Quantum bond vibrations in a C₂₀H₁₄⁺ skeleton with three six-membered rings and one eight-membered ring

In a Su–Schrieffer–Heeger model without Coulomb terms, 19 π electrons in all, each of spin ½, move on 20 carbon atoms, bonded along 1–2–3–4–5–6–7–8–9–10–11–12–1, 5–10, 6–16–17–18–19–20–15–16, 7–13–14–15. The one-electron matrix h has −t on each of the 23 bonds, and each t is the coordinate of its own untruncated oscillator, with the potential (t − 1)²/κ and the quantum ω. In units of an unstrained bond's hopping, κ = 0.5 and ω = 0.1. Enclose the ground energy E, counted from the free oscillators' zero-point energy.

Bounds are rounded outwards (lower ones down, upper ones up), and both terms of a bond's energy are rounded so as to lower it. The tables' gaps come from the printed numbers.

At t = 1, det(x + h) = x²⁰ − 23x¹⁸ + 221x¹⁶ − 1163x¹⁴ + 3686x¹² − 7270x¹⁰ + 8874x⁸ − 6417x⁶ + 2478x⁴ − 395x² + 4. The occupied Hückel levels are −2.501, −2.126, −1.812, −1.561, −1.533, −1.249, −1.214, −0.807, −0.681, −0.104, the last singly, which before rounding give −27.070. A Lewis structure that doubles 1–12, 2–3, 4–5, 6–7, 8–9, 10–11, 13–14, 15–20, 16–17, at t = 1.5, gives E ≤ −9·2.5 = −22.5.

At any geometry the electrons' energy is at least −tr|X| − μ, with X = h − μ, and tr|X| ≤ tr(A + XA⁻¹X)/2 for every matrix A > 0. That is quadratic in the t's, so H lies above a set of softened harmonic oscillators. For μ = 0 and a diagonal A, each atom adds −A/2. A bond gains −ct², with c the mean of 1/A on its two atoms, and its ground energy is −c/(1 − κc) + (ω/2)(√(1 − κc) − 1).
A = 2, as in McClelland's bound, gives E ≥ −20·1 − 23(0.6667 + 0.0067) = −35.4882. Better, take A = 1.9 on the 14 atoms with two bonds and 2.3 on the six atoms with three bonds:
ten bonds of type 2–2: c = 10/19, 1 − κc = 14/19, energy −0.7143 − 0.0071
eight bonds of type 2–3: c = 210/437, 1 − κc = 332/437, energy −0.6326 − 0.0065
five bonds of type 3–3: c = 10/23, 1 − κc = 18/23, energy −0.5556 − 0.0058
So E ≥ −(14·1.9 + 6·2.3)/2 − 10·0.7214 − 8·0.6391 − 5·0.5614 = −35.3338.

From above, relaxing the bonds to t = 1 + κp, with p the bond order, moves the levels to −3.19, −2.75, −2.37, −2.03, −1.99, −1.60, −1.59, −1.06, −0.93, −0.22, at an elastic cost of 4.102. From the unrounded levels, that determinant gives E ≤ −31.158, and mixing in states with one phonon and one electron–hole pair gives E ≤ −31.218 (30 ms). The tables give upper minus lower bound relative to the upper bound's gain over Hückel, here 4.148. The choice A = |X|, with μ at the Fermi level, makes the inequality exact at one geometry, but here μ lies on the half-filled level, so |X| is singular. The first two rows are worked above, and the last bound is a separate certificate with a full matrix A.
A | E ≥ | gap
a number | −35.4882 | 103%
by number of bonds | −35.3338 | 99%
optimized (20 ms) | −31.568 | 8.4%

The optimized A leaves frequencies of 0.37 to 0.88 times ω. Against the determinant it loses 0.410, 28% of that in the potential's minimum and 72% in zero-point energy, while the phonon admixture gains 0.060. Uncertified:
bonds | relaxed t | mean t in the lower bound
1–2 | 1.36 | 1.34
1–12, 2–3 | 1.25 | 1.26
3–4 | 1.37 | 1.35
4–5 | 1.23 | 1.24
5–6, 15–16 | 1.28 | 1.27
5–10 | 1.26 | 1.25
6–7, 7–8 | 1.27 | 1.27
6–16 | 1.23 | 1.23
7–13 | 1.25 | 1.25
8–9 | 1.35 | 1.36
9–10, 16–17 | 1.29 | 1.29
10–11 | 1.22 | 1.23
11–12 | 1.37 | 1.36
13–14 | 1.39 | 1.38
14–15 | 1.24 | 1.25
15–20 | 1.29 | 1.28
17–18 | 1.36 | 1.35
18–19 | 1.30 | 1.30
19–20 | 1.36 | 1.36

one change | range of relaxed t | E ≥, optimized A | E ≤ | gap
ω = 0.03 | as above | −31.349 | −31.177 | 4.2%
ω = 0.3 | as above | −32.100 | −31.320 | 18%
ω = 0.5 | as above | −32.578 | −31.405 | 27%
ω = 1 | as above | −33.663 | −31.571 | 46%
κ = 0.1 | 1.05 to 1.08 | −28.014 | −27.900 | 14%
κ = 0.2 | 1.09 to 1.15 | −28.912 | −28.730 | 11%
κ = 0.3 | 1.13 to 1.23 | −29.802 | −29.559 | 9.8%
κ = 1.2 | 1.51 to 1.97 | −37.744 | −37.033 | 7.1%
κ = 1.5 | 1.62 to 2.23 | −40.413 | −39.533 | 7.1%